Counting the levels of NaH¹¹⁺ under −8 at R = 0.5

An electron in ℝ³ has H = −½Δ − 11/r_A − 1/r_B in atomic units, with A and B fixed 0.5 apart. How many states, not counting spin, lie below E = −8?

Intervals for energies are rounded outwards (lower ends down, upper ends up). The percentage comes from the printed numbers.

The united atom, of charge 12, has n < 3 there, or 1 + 4 = 5 states. The classical phase space holds 8.75. None of this is a proof.

With ξ = (r_A+r_B)/0.5, η = (r_B−r_A)/0.5 and axial angular momentum ±m, 2r_Ar_B(H + 8) splits into
X = −∂(ξ²−1)∂ + m²/(ξ²−1) + (ξ²−1) − 6ξ and Y = −∂(1−η²)∂ + m²/(1−η²) + (1−η²) − 5η.
Its positive prefactor keeps the number of negative directions, so each pair of eigenvalues with αᵢ + βⱼ < 0 is one level under −8, whose united-atom name has l = j+m and n = i+l+1. On Laguerre and Legendre series X and Y are diagonal plus squares. Dropping all squares gives αᵢ ≥ 2(2i+m+1) − m²/4 − 12 and βⱼ ≥ l(l+1) − 5. Keeping the squares among the first N and L coefficients raises these floors, and setting the other coefficients to zero gives ceilings. That brackets the number of levels at each m:
N | L | m=0 | m=1 | m≥2 | states | time
0 | 0 | 0–12 | 0–6 | 0–2 | 0–28 | 1 ms
2 | 3 | 3–8 | 1–2 | 0 | 5–12 | 3 ms
3 | 5 | 4 | 2 | 0 | 8 | 4 ms

Here are the eigenvalues, each certified to a unit in its last place, and the last β with which each α has a negative sum. All of them grow with m, so the first empty m ends the list.
m = 0: α = −7.36, −3.28, 2.65, …; β = −1.93, 3.31, 7.09, 12.76, …. −7.36 pairs up to 7.09 (1sσ to 3dσ); −3.28 pairs up to −1.93 (2sσ).
m = 1: α = −6.83, −1.17, …; β = 1.61, 6.80, 12.74, …. −6.83 pairs up to 6.80 (2pπ, 3dπ).
m = 2: α = −6.0, …; β = 6.3, …. No sum is negative.
That makes exactly 4 + 2×(2) = 8 states.

Compared with the united atom, 3dσ and 3dπ have sunk below −8. As 8 > 5, merging the nuclei, which does bound the ground state from below, fails for excited ones. The last level in is 3dπ, in [−8.025, −8.024], and the first out is 3pσ, in [−7.969, −7.968]. Phase space was 9.4% too high.

At R = 1, X's last terms become 4(ξ²−1) − 12ξ, and Y's 4(1−η²) − 10η.
m = 0: α = −10.6, −3.8, 6.4, …; β = −4.7, 4.5, 10.1, 15.0, …. −10.6 pairs up to 10.1 (1sσ to 3dσ); −3.8 pairs up to −4.7 (2sσ).
m = 1: α = −8.5, 0.5, …; β = 0.8, 8.8, …. −8.5 pairs up to 0.8 (2pπ).
m = 2: α = −6.0, …; β = 6.9, …. No sum is negative.
That makes exactly 4 + 2×(1) = 6 states. From R = 0.5, the list loses 3dπ.

At R = 2, X's last terms become 16(ξ²−1) − 24ξ, and Y's 16(1−η²) − 20η.
m = 0: α = −18.3, −3.9, 14.2, …; β = −10.6, 6.6, 19.3, …. −18.3 pairs up to 6.6 (1sσ, 2pσ); −3.9 pairs up to −10.6 (2sσ).
m = 1: α = −12.2, 4.2, …; β = −1.1, 14.2, …. −12.2 pairs up to −1.1 (2pπ).
m = 2: α = −6.0, …; β = 8.7, …. No sum is negative.
That makes exactly 3 + 2×(1) = 5 states. From R = 0.5, the list loses 3dπ and 3dσ.